A particle in a convex pentagon

The vertices are A(0, 0), B(3, 0), C(7, 5), D(6, 5) and E(0, 1). Bound the lowest eigenvalue λ of the continuum −∇² with hard walls.

Bounds are rounded outwards (lower ones down, upper ones up), and mean energies are rounded up. Gaps and errors come from the printed bounds.

Each side has a linear function d that vanishes on it, and a point's distance from it is d/|∇d|.

side | function | length | value at (2, 1) | length/distance
AB | d₁ = y | 3 | 1 | 3
BC | d₂ = 4y + 15 − 5x | √41 | 9 | 41/9
CD | d₃ = 5 − y | 1 | 4 | 1/4
DE | d₄ = 2x + 3 − 3y | 2√13 | 4 | 13/2
EA | d₅ = x | 1 | 2 | 1/2

The area is S = 13, the perimeter P = 18.614, and the last column adds up to Q = 14.806. As 7d₁ + 2d₂ + 5d₄ = 45, the inradius is R ≤ 45/(7 + 2√41 + 5√13) ≤ 1.190. With j = 2.4048255… the first zero of J₀, the classical inequalities for convex regions give:

name | inequality | bound
Hersch | λ ≥ (π/2R)² | 1.742
Makai | λ ≥ (πP/4S)² | 1.264
Faber–Krahn | λ ≥ πj²/S | 1.397
Pólya–Szegő | λ ≤ j²Q/2S | 3.294
Pólya | λ ≤ (πP/2S)² | 5.059

Next, |∇ψ|² = (1/10)(∂xψ − 3∂yψ)² + (1/10)(3∂xψ + ∂yψ)². The longest chords in these directions are (9/11)×(1, −3) (between B and (24/11, 27/11)) and (19/11)×(3, 1) (between E and (57/11, 30/11)). On a chord t×v, the squared derivative along v costs at least π²/t², so λ ≥ π²(121/810 + 121/3610) ≥ 1.805.

Barta's bound is the infimum of −∇²φ/φ for a positive φ. With φ = d₁^0.5 d₂^0.7 d₄ that ratio is

0.25/d₁² + 8.61/d₂² − 2.8/(d₁d₂) + 3/(d₁d₄) + 30.8/(d₂d₄).

Exact Bernstein coefficients on 16 triangles show it to be at least 1.53. At (2.5, 1.2), where d = (1.2, 7.3, 3.8, 4.4, 2.5), it is 1.543. This bound is below Hersch's.

Crouzeix–Raviart elements prove λ₂ ≥ 3.99, so Temple's bound is mean − variance/(3.99 − mean). The trial states are d₁d₂d₃d₄d₅ times a polynomial. The mean energy and variance below belong to the polynomial that is best for Temple, and Rayleigh's upper bound has its own.

degree | terms | mean | variance | Temple | Rayleigh | gap/Rayleigh | time
0 | 1 | 3.116 | 3.98 | no bound | 3.116 | – | 4 ms
1 | 3 | 2.667 | 0.752 | 2.098 | 2.638 | 20% | 5 ms
2 | 6 | 2.718 | 0.654 | 2.203 | 2.630 | 16% | 7 ms
4 | 15 | 2.804 | 0.4284 | 2.442 | 2.584 | 5.5% | 10 ms
6 | 28 | 2.9405 | 0.4605 | 2.501 | 2.580 | 3.1% | 20 ms
8 | 45 | 2.917 | 0.425 | 2.520 | 2.57875 | 2.3% | 30 ms

Lehmann–Goerisch with 721 quintic finite-element functions gives 2.578411 ≤ λ ≤ 2.578419. Measured from the latter, Temple's error at degree 8 is about 180 times Rayleigh's. At D, with 146.3°, ψ grows as r^1.23, but these polynomials as r².